A Delsarte–Yudin test of a cyclic code of length 6 and dimension 4 over GF(2) as a ground state of 1/(r² + 1)² on S⁵

N = 16 classical particles lie on the unit sphere in ℝ⁶, and r is the chord between two. The energy E sums 1/(r² + 1)² over all 120 pairs, and E₀ is its minimum. The candidate is the sequences of length 6 over GF(2) that obey the linear recurrence with characteristic polynomial z⁴ + z³ + z + 1, with each symbol replaced by ±1 and the whole vector normalized.

Bounds are rounded outwards (lower ones down, upper ones up). Unlike other decimals, differences from a bound (also as percentages) use its printed value, and shares of the slack are rounded so that they add up.

Words that differ in w places have the inner product 1 − (1/3)w. The code is linear, and listing it gives each word's partners as 3 at w = 2, 8 at w = 3, 3 at w = 4, 1 at w = 6.

With t = x·y = 1 − r²/2, a pair has f(t) = 1/(3 − 2t)². The zonal polynomials of S⁵ are P₁ = t, P₂ = (6t² − 1)/5, P₃ = (8t³ − 3t)/5, P₄ = (80t⁴ − 48t² + 3)/35, … Decimals are calculated from unrounded values, and then rounded.
t | partners n | f | P₂ | P₃ | P₄
−1 | 1 | 1/25 | 1 | −1 | 1
−1/3 | 3 | 9/121 | −1/15 | 19/135 | −109/2835
0 | 8 | 1/9 | −1/5 | 0 | 3/35
1/3 | 3 | 9/49 | −1/15 | −19/135 | −109/2835
So E/N = ½ Σ n f = 2271911/2668050. The candidate's structure factors S_k = 1 + Σ n P_k are S₁ = 0, S₂ = 0, S₃ = 0, S₄ = 464/189, so it's a 3-design. Any configuration's S_k are sums of squares, and for h = Σ c_k P_k,
2E/N = 16c₀ − h(1) + Σ n (f − h) + Σ_(k≥1) c_k S_k.
A bound needs h ≤ f and c₁, c₂, … ≥ 0.

Interpolating f at its own −1, −1/3, −1/3, 0, 0, 1/3, 1/3 gives Newton coefficients 1/25, 156/3025, 1476/33275, 1424/33275, 3728/99825, 68032/1630475, 0.0440916, and h = 0.144404 + 0.216104 P₁ + 0.195231 P₂ + 0.1342 P₃ + 0.0717179 P₄ + (1912/65219) P₅ + 0.00826718 P₆. It proves E₀/N ≥ 0.7556, and misses the candidate by (c₄S₄ + c₆S₆)/2 ≈ 0.0959.

In an ideal 3-design, the 15 partners would have Σt = −1, Σt² = 5/3, Σt³ = −1. Gauss quadrature puts them at the roots of 27t² + 15t − 2, with weights 3.43, 11.57. The divided differences of f at −2/3, −2/3, 1/9, 1/9 are
order 0: 9/169, 9/169, 81/625, 81/625
order 1: 108/2197, 10368/105625, 2916/15625
order 2: 86508/1373125, 0.113741
order 3: 0.0652377
Newton's products expand as
t + 2/3 = 2/3 + P₁
(t + 2/3)² = 11/18 + (4/3) P₁ + (5/6) P₂
(t + 2/3)²(t − 1/9) = 25/162 + (145/216) P₁ + (55/54) P₂ + (5/8) P₃
So h = 36963/274625 + 0.176953 P₁ + 0.118946 P₂ + 0.0407736 P₃. The slack f − h = (2916/34328125)(t + 2/3)²(t − 1/9)²(1477 − 768t)/(3/2 − t)² is nonnegative on [−1, 1). Hence E₀/N ≥ (16c₀ − h(1))/2 ≈ (16 × 36963/274625 − 0.471267)/2, and
0.8411 ≤ E₀/N ≤ 0.8516.

These bounds differ by 0.0105, which is 4.3% of the 0.243 saved over random positions. Of the slack, 20.1% comes from t = −1, 13.9% from t = −1/3, 11.8% from t = 0 and 54.2% from t = 1/3. The candidate is not a ground state: numerical descent reaches a verified E/N ≤ 0.8468, which is below the candidate's E/N by 0.00472, or 45% of the gap. So 0.8411 ≤ E₀/N ≤ 0.8468.

Lower degrees give 0.763 (degree 1, contacts at −0.067) and 0.824 (degree 2, contacts at −1, 0.048).